Two bosons in a one-dimensional trap with a point barrier

Two identical bosons A of mass 1 move on a continuous line, each in a harmonic trap with ħ = ω = 1, at whose centre sits a fixed point barrier B. Pairs repel by gδ(x − x′), with g(AA) = 3 and g(AB) = 5. E is the second level of even parity.

Bounds are rounded outwards (lower ones down, upper ones up). Gaps come from the printed numbers.

In mass-scaled coordinates this is a plane oscillator, where a pair of reduced mass μ makes a δ line of strength γ = g√μ: 3√(1/2) = 2.1213 for AA and 5√1 = 5.0000 for AB. Each ordering fills a wedge of angle φ, with cos²φ = (1/2) × 1/1² = 1/2 (45.00°) for AAB and φ = 90° for ABA. Free levels are 1, 3, 3, 5, 5, 5, 7, 7, …, and hard cores on all three pairs give 1 + 180°/45.00° in AAB, so 3 ≤ E ≤ 5.

In the free states with (2, 0) and (0, 2) quanta along and across AA, √π V = 2.1213 × [[1, 0], [0, 1/2]] + 2 × 5.0000 × [[3/8, 3/8], [3/8, 3/8]] ≈ [[5.871, 3.750], [3.750, 4.811]], with eigenvalues 1.554 and 9.128, so first order estimates 3 + 1.554/√π = 3.877.

Weinstein weakens each line by letting it act on only n Hermite modes. With G their free resolvent, each negative eigenvalue of 1/γ + G(ε) is a level lifted above ε. Take ε = 3.13 and the mode exp(−x²/2), which leaves 2.63 for the motion across. On one line G = Γ(−1.065)/2Γ(−0.565) = −2.0879. Between lines √π G = Σⱼ C(2j, j) 4⁻ʲ cos²ʲφ/(2j + 1 − ε):
AA and AB: −1/2.13 − (1/4)/0.13 + (3/32)/1.87 + (5/128)/3.87 + (35/2048)/5.87 + …, so the whole series gives G = −1.3134
AB and the other AB: −1/2.13, so G = −0.2649.
On AA and the normalized sum of the AB modes (whose coupling to AA gains √2), 1/γ + G = [[0.4714 − 2.0879, −1.8574], [−1.8574, 0.2000 − 2.0879 − 0.2649]], with eigenvalues −3.76 and −0.0080. Of three free levels under 3.13, one can stay, so E ≥ 3.13. At 3.18, [[−1.003, −1.421], [−1.421, −1.534]] lifts one of three, too few.

Rayleigh–Ritz with polynomials in each wedge's polar coordinates gives upper bounds. Gaps are relative to the shift from 3, about 0.858.
n | trial functions | lower | upper | gap | time
1 | 6 | 3.13 | 4.83 | 198% | 80 ms
2 | 15 | 3.854 | 3.902 | 5.6% | 90 ms
4 | 45 | 3.85719 | 3.85789 | 0.082% | 0.10 s
8 | 91 | 3.85768 | 3.85788 | 0.023% | 0.14 s
16 | 191 | 3.857817 | 3.857877 | 0.0070% | 0.26 s
32 | 305 | 3.857857 | 3.857877 | 0.0023% | 0.70 s
So 3.857857 ≤ E ≤ 3.857877. Eight modes give 3.000 without AA (whose trial ⟨V⟩ is 0.525) and 3.454 without AB (whose trial ⟨V⟩ is 0.146).

The same methods enclose the other low levels of this symmetry.
level | free | bounds (lower at n = 8) | all cores hard
lowest | 1 | [2.7641, 2.7653] | 1 + 180°/90.00° ≈ 3.000 in ABA
third | 3 | [4.7013, 4.7052] | 3 + 180°/90.00° ≈ 5.000 in ABA
fourth | 5 | [5.75901, 5.75966] | 3 + 180°/45.00° ≈ 7.000 in AAB
fifth | 5 | [6.62125, 6.62208] | 5 + 180°/90.00° ≈ 7.000 in ABA
sixth | 5 | [6.6471, 6.6551] | 1 + 540°/90.00° ≈ 7.000 in ABA

Scaling all couplings:
g(AA), g(AB) | lower at n = 16 | upper
0.3, 0.5 | 3.0849840 | 3.0849848
1.5, 2.5 | 3.445722 | 3.445774
6, 10 | 4.300483 | 4.300503
30, 50 | 4.8414270 | 4.8414280